A renormalized lower bound for a spin-½ chain with XYY, YYX, XZ and ZX terms

Each site n ∈ ℤ has a spin ½, with Pauli matrices Xₙ, Yₙ, Zₙ, and

H = Σₙ [XₙYₙ₊₁Yₙ₊₂ + YₙYₙ₊₁Xₙ₊₂ + 1.5 (XₙZₙ₊₁ + ZₙXₙ₊₁)].

Bound the ground-state energy per site, e, by consistent marginals that a matrix-product tensor compresses.

Bounds are rounded outwards (lower ones down, upper ones up). Gaps come from the printed numbers.

Take the matrix-product state with A(↑) = [[7, 2], [−2, −2]] and A(↓) = [[−3, 4], [−4, −2]]. On the entries 11, 12, 22 of a symmetric M, its transfer map M → ΣAMAᵀ is [[58, 4, 20], [−2, −28, −12], [20, 24, 8]], with leading eigenvalue 64.30. Contracting with the left and right fixed points [[0.753, 0.048], [0.048, 0.247]] and [[0.753, −0.048], [−0.048, 0.247]] (shown rounded) gives ⟨XₙYₙ₊₁Yₙ₊₂⟩ = −0.40879, ⟨YₙYₙ₊₁Xₙ₊₂⟩ = −0.40879, ⟨XₙZₙ₊₁⟩ = −0.58767 and ⟨ZₙXₙ₊₁⟩ = −0.58767, so e ≤ −2.5805. Bond dimension χ = 32 gives e ≤ −2.61099. The best product state found has −1.50000, which puts the correlation energy at about 1.11099. Gaps to −2.61099, in brackets below, are fractions of that.

Minimizing the energy over density matrices of a window whose left and right marginals agree gives e ≥ −3.250 on 3 sites (58%), −2.662 on 4 (4.6%), −2.647 on 5 (3.2%), −2.6162 on 6 (0.47%) and −2.6135 on 7 (0.23%), the last in 1 s.

Beyond six sites, keep only ω = (1⊗W⊗1)ρ(1⊗W⊗1)ᵀ, of side 4χ², where W sends the inner spins to the product of their matrices: ↑↑ → [[45, 10], [−10, 0]], ↑↓ → [[−29, 24], [14, −4]], ↓↑ → [[−29, −14], [−24, −4]], ↓↓ → [[−7, −20], [20, −12]], and so on. If R and L multiply in one more spin's matrix on the right and on the left, the next length's ω′ ⪰ 0 has tr_right ω′ = (1⊗R)ω(1⊗R)ᵀ and tr_left ω′ = (L⊗1)ω(L⊗1)ᵀ. The true state meets all these conditions whatever the tensor, so each entry below is a lower bound on e. A column ends when it stalls, closes the gap or grows costly.

sites | side of ρ | the tensor above | a χ = 3 tensor with energy −2.6084 | a χ = 4 tensor with energy −2.61013
8 | 256 | −2.6136 (0.23%), 0.2 s | −2.6135 (0.23%), 0.4 s | −2.6135 (0.23%), 2 s
12 | 4096 | −2.6128 (0.16%), 0.2 s | −2.61160 (0.055%), 1 s | −2.61125 (0.023%), 9 s
16 | 65536 | −2.6128 (0.16%), 0.3 s | −2.61159 (0.054%), 2 s | −2.61123 (0.022%), 19 s
24 | 2²⁴ | not run | not run | −2.61123 (0.022%), 36 s

Compression leaves a gap of 0.00024 at best in this table, 10 times smaller than the 0.00251 of seven full sites. A random χ = 2 tensor gives −2.6141 (0.28%) on 12 sites. Altogether −2.61123 ≤ e ≤ −2.61099. The lower bound comes from the table's entry for 24 sites and χ = 4, and the upper from the state with χ = 32, by separate certificates that are not printed.

uncertified mean | optimum on 24 sites, χ = 4 | a trial state of large χ
XₙYₙ₊₁Yₙ₊₂ | −0.4226 | −0.4223
YₙYₙ₊₁Xₙ₊₂ | −0.4226 | −0.4223
XₙZₙ₊₁ | −0.5887 | −0.5888
ZₙXₙ₊₁ | −0.5887 | −0.5888